Torsional levels of dichloroacetic acid

Let φ be the H–C–C–O(terminal) dihedral angle of dichloroacetic acid (SMILES O=C(O)C(Cl)Cl), with the dihedral O–C–O–H near 0°. In cm⁻¹, on 2π-periodic functions,

H = −F d²/dφ² + V, F = 0.507, V = 435 + 40 cos φ − 358 cos 2φ − 164 cos 3φ + 50 cos 4φ − 3 cos 5φ.

V was fitted to MP2/def2-TZVP energies along a relaxed scan (rms error 10 cm⁻¹), and F to the inverse reduced moment of inertia; the rounded numbers define H. Let E₀ < E₁ < … be the levels whose states are even in φ. Bound the ground level E₀ and the spacings above it, and find what they prove about the shape of dichloroacetic acid. All claims are about this model, not about experiment.

Bounds, including derived ones, the tabulated min U and any figure marked "at least", are rounded outwards (lower ones down, upper ones up). Percentages come from the printed numbers.

Between 0° and 180°, V peaks at 78° (897.6) and 180° (254.0). The well at 0° has V = 0.000 and V″ = 2143.00, so its harmonic quantum is √(2·0.507·2143.00) = 46.615 and its harmonic ground level 23.308. The well at 149° has V = 193.337 and V″ = 1336.69, so its harmonic quantum is √(2·0.507·1336.69) = 36.816 and its harmonic ground level 211.745.

For any S(φ), Barta's inequality with exp S gives E₀ ≥ min U, where U = V − 0.507(S″ + S′²). A cosine series S makes U a polynomial in cos φ, whose minimum is checked by Sturm's theorem.

S = 29 cos φ gives U ≈ 221.81 + 54.70 cos φ − 144.81 cos 2φ − 164.00 cos 3φ + 50.00 cos 4φ − 3.00 cos 5φ, with the minima 14.70 at 0° and 15.02 at 135°.

S = 35.35 cos φ + 2.58 cos 2φ gives a U with the minima 23.1265 at 6° and 23.3433 at 131°.

S = 37.7153 cos φ + 3.30952 cos 2φ − 0.580018 cos 3φ gives a U with the minima 23.186742 at 0°, 23.186744 at 10° and 23.186918 at 121°.

cosines in S | best min U found | distance to the upper bound 23.186893, relative to the zero-point energy 23.2 | time
1 | 14.7 | 37% | 80 ms
2 | 23.126 | 0.26% | 100 ms
3 | 23.18674 | 0.00066% | 200 ms

Excited levels need another argument. Keep cos mφ for m ≤ M. Within the omitted waves H ≥ 0.507m², and only the first 5 of them couple back, so a finite matrix bounds every level from below. That floor passes E₃ only from m ≈ √(210.9/0.507) = 20.4. The upper ends are Ritz values, and the results after this table use M = 42. Rows that would repeat the one above are left out.

M | E₀ | E₃ | time
6 | [−89, 50] | [50, 356] | 5 ms
12 | [−29, 26] | [105, 243] | 10 ms
18 | [22.95, 23.23] | [128, 229] | 10 ms
24 | [23.18656, 23.18709] | [210.862749, 210.862806] | 20 ms
30 | [23.186892, 23.186894] | [210.862794, 210.862795] | 20 ms
36 | [23.186892, 23.186893] | [210.862794, 210.862795] | 30 ms

In this table Barta's bound with 3 cosines is passed at M = 30. The lowest harmonic level, 23.308, is too high by at least 0.12.

With E₁ in [114.9380, 114.9381], the spacing E₁ − E₀ is 91.751 to 91.752. The same truncation works in the other sector, where the bounds are subtracted before rounding. Among sin mφ, the lowest level is 46.126 to 46.127 above E₀. E₀ is about 230.8 below the lowest peak, at 180°.

Which levels belong to the well at 149°? A Ritz vector's residual, over the certified distance to the neighbouring levels, bounds the error in any probability (Davis–Kahan), here by 0.0003. The weights from 78° to 180°, with its symmetric images, are:

level | energy | weight
E₀ | [23.186892, 23.186893] | ≤ 0.001
E₁ | [114.9380, 114.9381] | ≤ 0.001
E₂ | [204.6002, 204.6003] | ≤ 0.001
E₃ | [210.862794, 210.862795] | ≥ 0.999

So E₃ is the first of these levels to lie mostly in that range, and it is below the well's rim, 897.6. That conformer of dichloroacetic acid is 187.67 to 187.68 cm⁻¹ above the ground level. Against the well at 0°, the minima alone would say 193.34, and the harmonic levels 188.44.

Gaps and ratios use the printed bounds unless stated. Intermediate decimals and uncertified values are each rounded from full precision.